Ground-state bootstrap of a triangle of double wells

On the whole of ℝ³, with ħ = 1, H = 0.5p_x² + 0.5p_y² + 0.125p_z² + V and
  V = −2(x² + y² + z²) + (x⁴ + y⁴ + z⁴) + 0.25[(x − y)² + (x − z)² + (y − z)²].
Bound the ground energy E₀ on both sides.

Bounds, including derived ones, are rounded outwards (lower ones down, upper ones up). Widths and growth factors come from the printed numbers, and keep two significant digits.

Expanded, V = x⁴ + y⁴ + z⁴ − 1.5x² − 0.5xy − 0.5xz − 1.5y² − 0.5yz − 1.5z². The ground state is invariant under (x, y, z) → (−x, −y, −z) and (x, y) → (y, x). The partial derivatives of V are
  V_x = 4x³ − 3x − 0.5y − 0.5z
  V_y = 4y³ − 0.5x − 3y − 0.5z
  V_z = 4z³ − 0.5x − 0.5y − 3z
Stationarity, ⟨[H, O]⟩ = 0, gives
  O = xp_x: ⟨p_x²⟩ = 4⟨x⁴⟩ − 3⟨x²⟩ − 0.5⟨xy⟩ − 0.5⟨xz⟩
  O = zp_z: ⟨p_z²⟩ = 16⟨z⁴⟩ − 2⟨xz⟩ − 2⟨yz⟩ − 12⟨z²⟩
  O = 0.25xp_z − zp_x: −4⟨x³z⟩ + ⟨xz³⟩ − 0.125⟨x²⟩ − 0.125⟨xy⟩ + 2.25⟨xz⟩ + 0.5⟨yz⟩ + 0.5⟨z²⟩ = 0
  O = 0.25yp_z − zp_y: −4⟨y³z⟩ + ⟨yz³⟩ − 0.125⟨xy⟩ + 0.5⟨xz⟩ − 0.125⟨y²⟩ + 2.25⟨yz⟩ + 0.5⟨z²⟩ = 0
So E₀ = ⟨ε⟩, with ε = 3x⁴ + 3y⁴ + 3z⁴ − 3x² − xy − xz − 3y² − yz − 3z².

Every state has ⟨O†O⟩ ≥ 0, and the ground state also has ⟨O†[H, O]⟩ ≥ 0, as O cannot lower its energy. For O = ∂_x + W, with a polynomial W, these are ⟨P⟩ ≥ 0 and ⟨N⟩ ≥ 0, where
  P = xV_x + W² − W_x, N = ½V_xx − 2WV_x + 0.5W_x² + 0.5W_y² + 0.125W_z², and likewise in the other variables, with their own ⟨p²⟩ from above as the first term of P.

From below:
  O = ∂_x + x − 0.3y − 0.5z: P₁ = 4x⁴ − 2x² − 1.1xy − 1.5xz + 0.09y² + 0.3yz + 0.25z² − 1
  O = ∂_y − 0.3x + y − 0.5z: P₂ = 4y⁴ + 0.09x² − 1.1xy + 0.3xz − 2y² − 1.5yz + 0.25z² − 1
  O = ∂_z − 0.5x − 0.5y + 1.2z: P₃ = 16z⁴ + 0.25x² + 0.5xy − 3.2xz + 0.25y² − 3.2yz − 10.56z² − 1.2
  ε − 0.5P₁ − 0.5P₂ − 0.125P₃ = x⁴ + y⁴ + z⁴ − 2.07625x² + 0.0375xy − 2.07625y² − 1.93z² + 1.15
This equals −2.05 + Σ vᵀGv, where the positive pivots of G's Gaussian elimination show that it is a sum of squares:
  v = (z², y², x², 1), G = [1, 0, 0, −0.965; 0, 1, 0, −1.048125; 0, 0, 1, −1.048125; −0.965, −1.048125, −1.048125, 3.2], pivots ≈ 1.0, 1.0, 1.0, 0.072
  v = (y, x), G = [0.02, 0.01875; 0.01875, 0.02], pivots ≈ 0.020, 0.0024
Hence E₀ ≥ −2.05.

From above:
  O = ∂_x + 2.7x − 0.1y: N₄ = −21.6x⁴ + 0.8x³y + 22.2x² + 2.1xy + 2.7xz − 0.1y² − 0.1yz + 2.15
  O = ∂_y − 0.1x + 2.7y: N₅ = 0.8xy³ − 21.6y⁴ − 0.1x² + 2.1xy − 0.1xz + 22.2y² + 2.7yz + 2.15
  O = ∂_z + 3.2z: N₆ = −25.6z⁴ + 3.2xz + 3.2yz + 25.2z² − 0.22
  −ε − 0.15N₄ − 0.15N₅ − 0.13N₆ = 0.24x⁴ − 0.12x³y − 0.12xy³ + 0.24y⁴ + 0.328z⁴ − 0.315x² + 0.37xy + 0.194xz − 0.315y² + 0.194yz − 0.276z² − 0.6164
This equals −1.07 + vᵀGv:
  v = (z², yz, y², xz, xy, x², 1), G = [0.328, 0, −0.04, 0, −0.05, −0.04, −0.138; 0, 0.08, 0, 0.05, 0.07, −0.07, 0.097; −0.04, 0, 0.24, −0.07, −0.06, −0.05, −0.1575; 0, 0.05, −0.07, 0.08, 0.07, 0, 0.097; −0.05, 0.07, −0.06, 0.07, 0.1, −0.06, 0.185; −0.04, −0.07, −0.05, 0, −0.06, 0.24, −0.1575; −0.138, 0.097, −0.1575, 0.097, 0.185, −0.1575, 0.4536], pivots ≈ 0.33, 0.080, 0.24, 0.028, 0.011, 0.069, 0.021
Hence E₀ ≤ 1.07.

Give weight 1 to x, y and z and weight 2 to each momentum. Both conditions, for all O up to a total weight, and stationarity, for products of two such O, form a semidefinite program in the moments. Its least and greatest ⟨H⟩ bound E₀, and its duals are checked exactly. The width between the bounds is relative to the zero-point energy, E₀ − min V ≈ 2.95.

constraints | free moments | lower | upper | width | seconds
⟨V⟩ with position moments only | 13 | −3.0001 | none | — | 0.03
weight 2, without ⟨O†[H, O]⟩ ≥ 0 | 12 | −1.92 | none | — | 0.04
weight 2 (13 operators) | 12 | −1.92 | 0.92 | 0.96 | 0.05
weight 3 (32 operators) | 32 | −0.15 | 0.47 | 0.21 | 0.1
weight 4 (71 operators) | 65 | −0.0515 | 0.07 | 0.041 | 1
weight 5 (140 operators) | 129 | −0.048874 | −0.028 | 0.0071 | 10
weight 6 (259 operators) | 225 | −0.048809 | −0.04848 | 1.1×10⁻⁴ | 120

Trial states give E₀ ≤ 0.035 (Hartree product) and E₀ ≤ −0.048774 (24 oscillator states a variable). The bootstrap's upper bound passes the first at weight 5.

With constraints left out at weight 4, each bound's distance from the opposite end of the best interval, [−0.048809, −0.048774], grows by the factor in brackets:

restriction | lower | upper
momenta appear in no product | −0.23 (×66) | 0.82 (×7.3)
no O above weight 2 mixes variables | −0.067 (×6.7) | 0.15 (×1.7)
⟨O†O⟩ only without momenta | −0.94 (×330) | 0.54 (×5.0)
no O of weight 4 acts on x or y | −0.109 (×22) | 0.39 (×3.7)
no O of weight 4 acts on z | −0.097 (×18) | 0.18 (×1.9)

The same constraints bound other means. The further columns are uncertified.

mean of | certified at weight 4 | a loose optimum at weight 2, without ⟨O†[H, O]⟩ ≥ 0 | Hartree product state
x² | [0.519, 0.598] | 1.030 | 0.56
z² | [0.46, 0.70] | 0.97 | 0.66
xy | [0.16, 0.30] | 0.64 | 0.19
yz | [0.18, 0.40] | 0.68 | 0.31
x⁴ | [0.61, 0.76] | 1.060 | 0.69
p_x² | [0.71, 0.88] | 0.49 | 0.81

The loose optimum has ⟨x⁴⟩/⟨x²⟩² = 1.00, as if |x| took a single value, while the true ratio is in [1.7, 2.9]. The covariance of x and y is in [0.16, 0.30], so they are correlated. O = 0.2x + 0.2y + z − 0.01x³ − 0.01x²y − 0.05x²z − 0.01xy² − 0.01y³ − 0.05y²z has zero mean, ⟨O[H, O]⟩ ≤ 0.1414 and ⟨O²⟩ ≥ 0.5873, so E₁ − E₀ ≤ 0.241 (diagonalization gives 0.134).